Casimir bounds for V₁₄ as a heptagonal prism

All 14 sites are V⁴⁺ (s = 1/2). H = Σ J Sᵢ·Sⱼ over 21 bonds (model values, cm⁻¹):
J = 100 on the path 1–2–…–7, the path 8–9–…–14, 1–7, 1–8, 2–9, 3–10, 4–11, 5–12, 6–13, 7–14, 8–14
Bound E₀, the lowest of its 16,384 energies, by splitting H into solvable pieces.

Bounds, including those in the coupled state's steps, are rounded outwards (lower ones down, upper ones up). Gaps, the slack and its shares come from the printed numbers.

If H is a sum of pieces, E₀ is at least the sum of their lowest eigenvalues. S(A) sums the spins on the sites A, so S(A)² = Σ s(s+1) + 2Σ Sᵢ·Sⱼ. Two such spins of sizes a and b, coupled to c (written a ⊗ b → c), have S(A)·S(B) = [c(c+1) − a(a+1) − b(b+1)]/2. Images are under the 28 symmetries generated by (1 2)(3 7)(4 6)(8 9)(10 14)(11 13), (1 7 6 5 4 3 2)(8 14 13 12 11 10 9) and (1 8)(2 9)(3 10)(4 11)(5 12)(6 13)(7 14).

Minimizing each bond, E₀ ≥ −21×100×(1/2)×(1/2 + 1) = −1575. That would need S₁·S(2,7,8) = −3×0.75 = −2.25, below its minimum −1.25.

A star is a site with some of its neighbours. A linear program shares the couplings among stars:
  50 S₁·S(2,7,8) ≥ −50×(1/2)×(3/2 + 1) = −62.5 [14 images]
Pairs in several pieces get their full J: 2×50 = 100 on 1–2, 1–8 (and pairs equivalent by symmetry). So E₀ ≥ −14×62.5 = −875. Bicliques such as S(1,9)·S(2,8) gain nothing.

Any state's mean energy bounds E₀ from above. A collinear state with 2, 4, 6, 7, 8, 10, 12 down frustrates 6–7, 13–14 and gives −19×25 + 2×25 = −425. In a coupled state Sᵢ acts as gᵢS(A) (projection theorem), with g = 1 at first. Joining A to B adds the energy K times the product S(A)·S(B), where K = Σ J gᵢgⱼ over the bonds between them:
  Align S(5,13) to 1: g = 1/2.
  Align S(7,8) to 1: g = 1/2.
  S(7,8) with S₁₄, 1 ⊗ 1/2 → 1/2: product (0.75 − 2 − 0.75)/2 = −1, K = 2×100×(1/2) = 100, energy −100; g scales by (2 − 1)/0.75 = 4/3 and −1/3.
  S₂ with S(7,8,14), 1/2 ⊗ 1/2 → 1: product (2 − 0.75 − 0.75)/2 = 0.25, K = 0, energy 0; g scales by 1/2 and 1/2.
  S(5,13) with S₆, 1 ⊗ 1/2 → 1/2: product (0.75 − 2 − 0.75)/2 = −1, K = 2×100×(1/2) = 100, energy −100; g scales by (2 − 1)/0.75 = 4/3 and −1/3.
  S₁ with S(2,7,8,14), 1/2 ⊗ 1 → 1/2: product (0.75 − 0.75 − 2)/2 = −1, K = 100×(1/2) + 2×100×(1/3) = 350/3, energy −350/3; g scales by (0.75 − 1)/0.75 = −1/3 and 4/3.
  S(5,6,13) with S₁₁, 1/2 ⊗ 1/2 → 1: product (2 − 0.75 − 0.75)/2 = 0.25, K = 0, energy 0; g scales by 1/2 and 1/2.
  S(1,2,7,8,14) with S₁₀, 1/2 ⊗ 1/2 → 1: product (2 − 0.75 − 0.75)/2 = 0.25, K = 0, energy 0; g scales by 1/2 and 1/2.
  S(5,6,11,13) with S₁₂, 1 ⊗ 1/2 → 1/2: product (0.75 − 2 − 0.75)/2 = −1, K = 2×100×(1/3) + 100×(1/2) = 350/3, energy −350/3; g scales by (2 − 1)/0.75 = 4/3 and −1/3.
  S₃ with S(5,6,11,12,13), 1/2 ⊗ 1/2 → 1: product (2 − 0.75 − 0.75)/2 = 0.25, K = 0, energy 0; g scales by 1/2 and 1/2.
  S(1,2,7,8,10,14) with S₉, 1 ⊗ 1/2 → 1/2: product (0.75 − 2 − 0.75)/2 = −1, K = 100×(1/3) + 100×(2/9) + 100×(1/2) = 950/9, energy −950/9; g scales by (2 − 1)/0.75 = 4/3 and −1/3.
  S(3,5,6,11,12,13) with S₄, 1 ⊗ 1/2 → 1/2: product (0.75 − 2 − 0.75)/2 = −1, K = 100×(1/2) + 100×(2/9) + 100×(1/3) = 950/9, energy −950/9; g scales by (2 − 1)/0.75 = 4/3 and −1/3.
  S(1,2,7,8,9,10,14) with S(3,4,5,6,11,12,13), 1/2 ⊗ 1/2 → 0: product (0 − 0.75 − 0.75)/2 = −0.75, K = 2×100×(4/9)×(2/3) + 2×100×(−4/27)×(8/27) + 100×(2/3)×(2/3) = 69200/729, energy < −71.19.
So E₀ ≤ −2×100 − 2×350/3 − 2×950/9 − 71.19 < −715.63, with S = 0.

method | certified E₀ | relative gap to −803.52
21 bonds | ≥ −1575.00 | 96.0%
+ 56 stars | ≥ −875.00 | 8.9%
+ 7 bicliques | ≥ −875.00 | 8.9%
+ mixtures of S(A)², S(B)², S(A)·S(B) on pairs, ≤ 6 connected sites, stars or bicliques (<0.1 s) | ≥ −875.00 | 8.9%
SDP, ⟨O†O⟩ ≥ 0 for O linear in the spins (7 moments, <0.1 s) | ≥ −1471.02 | 83%
SDP, O quadratic (145 moments, 0.2 s) | ≥ −809.91 | 0.80%
collinear | ≤ −425.00 | 47%
coupled | ≤ −715.63 | 11%
diagonalization (blocks ≤ 1001, 0.9 s) | −803.53 to −803.52 | 0

Uncertified ⟨Sᵢ·Sⱼ⟩, averaged over images, in the ground state (coupled state in brackets): −0.336 (−0.321) on 1–2, −0.476 (−0.381) on 1–8. The last split's slack, −803.52 + 875 = 71.48, divides among its pieces by how far their means in that state (from unrounded correlations) exceed their minima:
piece | mean | minimum | share with images
50 S₁·S(2,7,8) | −57.4 | −62.5 | 100%

Diagonalization finds S = 0 for the ground state. It puts other total spins, led by 1, above −726.18, so at least 77.34 cm⁻¹ higher.